Free energy of the ternary alloy on the square lattice with two types of bond

The infinite square lattice has a site at each integer (x,y). Sites that differ by (1,0) share a bond of type 1, and those that differ by (0,1) share a bond of type 2. Each site holds an atom a, b or c, at equal chemical potentials. aᵢ is 1 if site i holds a, [ab]ᵢⱼ is 1 if the two sites hold one a and one b, both are otherwise 0, and so on. The Boltzmann weight has a factor (2/5)^([ab]ᵢⱼ) for each bond of type 1, (1/3)^([ab]ᵢⱼ) for each bond of type 2 and (2/3)^([ac]ᵢⱼ) · (1/2)^([bc]ᵢⱼ) for each bond. Bound κ = lim Z^(1/N), where Z sums these weights on a rectangle of N sites with free boundaries. The free energy per site is −kT ln κ.

Bounds are rounded outwards (lower ones down, upper ones up). Gaps and percentages come from the printed numbers.

Let λₙ and μₙ be the growth factors of Z per row on an open strip and on a cylinder, with rows of n sites along x. Building Z column by column instead uses a matrix S that is symmetric, because the weights are mirror symmetric. It is also positive semidefinite, by Schur's product theorem, since the matrix of weights along a bond of a row is. Rayleigh's principle for S, with half of a strip as trial vector, gives κ^(n−m) ≥ λₙ/λₘ for any m < n, and tr Sⁿ gives κⁿ ≤ μₙ (Calkin–Wilf).

Each growth factor is the top eigenvalue of a transfer matrix T. Rows equivalent under spatial symmetry form one class. Entry (i, j) sums the weights of all rows of class j that can follow one of class i.

Strip of 1, on a, b, c: 6T = [6 2 4; 2 6 3; 4 3 6] has the characteristic factor x³ − 18x² + 79x − 90, so λ₁ ≈ 2.0124.
Strip of 2, on aa, ab, ac, bb, bc, cc: 1080T = [1080 288 960 120 240 480; 360 480 520 360 450 360; 720 312 1040 180 360 720; 120 288 240 1080 540 270; 240 360 480 540 675 540; 480 288 960 270 540 1080] maps (37, 27, 39, 24, 30, 42) to (115416, 83820, 120984, 75036, 93210, 131016), so 120984/39 ≤ 1080λ₂ ≤ 75036/24. Numerically, λ₂ ≈ 2.8818.
Cylinder of 2, joined both ways round, on aa, ab, ac, bb, bc, cc: 32400T = [32400 3456 19200 3600 3600 14400; 10800 5760 10400 10800 6750 10800; 21600 3744 20800 5400 5400 21600; 3600 3456 4800 32400 8100 8100; 7200 4320 9600 16200 10125 16200; 14400 3456 19200 8100 8100 32400] maps (48, 31, 49, 29, 35, 53) to (3596736, 2328410, 3662464, 2167536, 2632695, 3974736), so 2167536/29 ≤ 32400μ₂ ≤ 2632695/35. Numerically, μ₂ ≈ 2.3122.

Each eigenvalue lies between a Rayleigh quotient and the largest ratio (Tv)ᵢ/vᵢ of a positive vector (Collatz–Wielandt), and what follows uses those enclosures unrounded, or the exact values. The table takes the best m, and gives the least gap so far in ln κ over the estimated entropy, Δ ≈ 0.848 per site.
n | m | κ ≥ | κ ≤ | gap/Δ | time
2 | 1 | 1.4320 | 1.5206 | 7.1% | <0.01 s
3 | 2 | 1.4551 | 1.4738 | 1.5% | <0.01 s
4 | 3 | 1.4623 | 1.4670 | 0.38% | <0.01 s
5 | 4 | 1.4644 | 1.4658 | 0.11% | <0.01 s
6 | 5 | 1.46513 | 1.46549 | 0.029% | 0.02 s
7 | 6 | 1.46532 | 1.46543 | 0.0089% | 0.05 s
8 | 7 | 1.465382 | 1.465415 | 0.0027% | 0.1 s
9 | 8 | 1.4654011 | 1.4654111 | 0.00080% | 0.4 s
10 | 9 | 1.4654069 | 1.4654102 | 0.00027% | 2 s
11 | 10 | 1.46540885 | 1.46540986 | 8.1×10⁻⁵% | 5 s
12 | 11 | 1.46540946 | 1.46540979 | 2.7×10⁻⁵% | 15 s

In ln κ, the row n = 4 lies 0.25% of Δ below the best lower bound and 0.13% above the best upper one, whereas the naive λ₄^(1/4) = 1.574 lies 8.4% above the upper. Strips and cylinders with rows along y give 1.465361 ≤ κ ≤ 1.465419 up to n = 8.

Altogether 0.38213469 ≤ ln κ ≤ 0.38213493. Averaging each interaction independently, like Pauling, gives κ ≈ 3 × 92/135 × 2/3 = 1.3630, whose logarithm lies 8.5% of Δ below the lower bound.